A Delsarte–Yudin test of an eigenspace embedding of the triangular graph T(16) as a ground state of 1/r⁴ on S¹⁰³

N = 120 classical particles lie on the unit sphere in ℝ¹⁰⁴, and r is the chord between two. The energy E sums 1/r⁴ over all 7140 pairs, and E₀ is its minimum. The candidate is the vertices of the triangular graph T(16), which is distance-regular with intersection array {28, 13; 1, 4}, projected on the eigenspace −2 of its adjacency matrix and normalized.

Bounds are rounded outwards (lower ones down, upper ones up). Unlike other decimals, differences from a bound (also as percentages) use its printed value.

A vertex has 28, 91 others at graph distances 1, 2. The eigenvalue equation for the inner products t_i at distance i reads 28t₁ = −2, 1 + 14t₁ + 13t₂ = −2t₁, so they are −1/14, 1/91. Their squares sum to 15/13 over all vertices, which confirms the dimension 120/(15/13) = 104.

With t = x·y = 1 − r²/2, a pair has f(t) = 1/(2 − 2t)². The zonal polynomials of S¹⁰³ are P₁ = t, P₂ = (104t² − 1)/103, P₃ = (106t³ − 3t)/103, … Decimals are calculated from unrounded values, and then rounded.
t | partners n | f | P₂ | P₃
−1/14 | 28 | 49/225 | −23/5047 | 241/141316
1/91 | 91 | 8281/32400 | −629/65611 | −0.00031870
So E/N = ½ Σ n f = 951139/64800. The candidate's structure factors S_k = 1 + Σ n P_k are S₁ = 0, S₂ = 0, S₃ = 868935/852943, so it's a 2-design. Any configuration's S_k are sums of squares, and for h = Σ c_k P_k,
2E/N = 120c₀ − h(1) + Σ n (f − h) + Σ_(k≥1) c_k S_k.
A bound needs h ≤ f and c₁, c₂, … ≥ 0.

Interpolating f at its own −1/14, −1/14, 1/91, 1/91 gives Newton coefficients 49/225, 1372/3375, 0.6336796, 0.8658384, and h = 0.2571903 + 0.5246073 P₁ + 0.7406651 P₂ + 0.8413336 P₃. It proves E₀/N ≥ 14.2495, and misses the candidate by (c₃S₃)/2 ≈ 0.429.

In an ideal 2-design, the 119 partners would have Σt = −1, Σt² = 2/13. Radau quadrature puts them at −1 and the root of 1534t + 11, that is at −1, −0.0072, with weights 0.15, 118.85. Let h touch f nearby. The divided differences of f at −1, 0, 0 are
order 0: 1/16, 1/4, 1/4
order 1: 3/16, 1/2
order 2: 5/16
Newton's products expand as
t + 1 = 1 + P₁
(t + 1)t = 1/104 + P₁ + (103/104) P₂
So h = 421/1664 + (1/2) P₁ + (515/1664) P₂. The slack f − h = (1/16)(t + 1)t²(7 − 5t)/(1 − t)² is nonnegative on [−1, 1). Hence E₀/N ≥ (120c₀ − h(1))/2 = (120 × 421/1664 − 17/16)/2, and
14.6490 ≤ E₀/N ≤ 14.6781.

These bounds differ by 0.0291, which is 4.5% of the 0.648 saved over random positions. Of the slack, 91.5% comes from t = −1/14 and 8.5% from t = 1/91.

Lower degrees give 14.628 (degree 1, contacts at −0.008).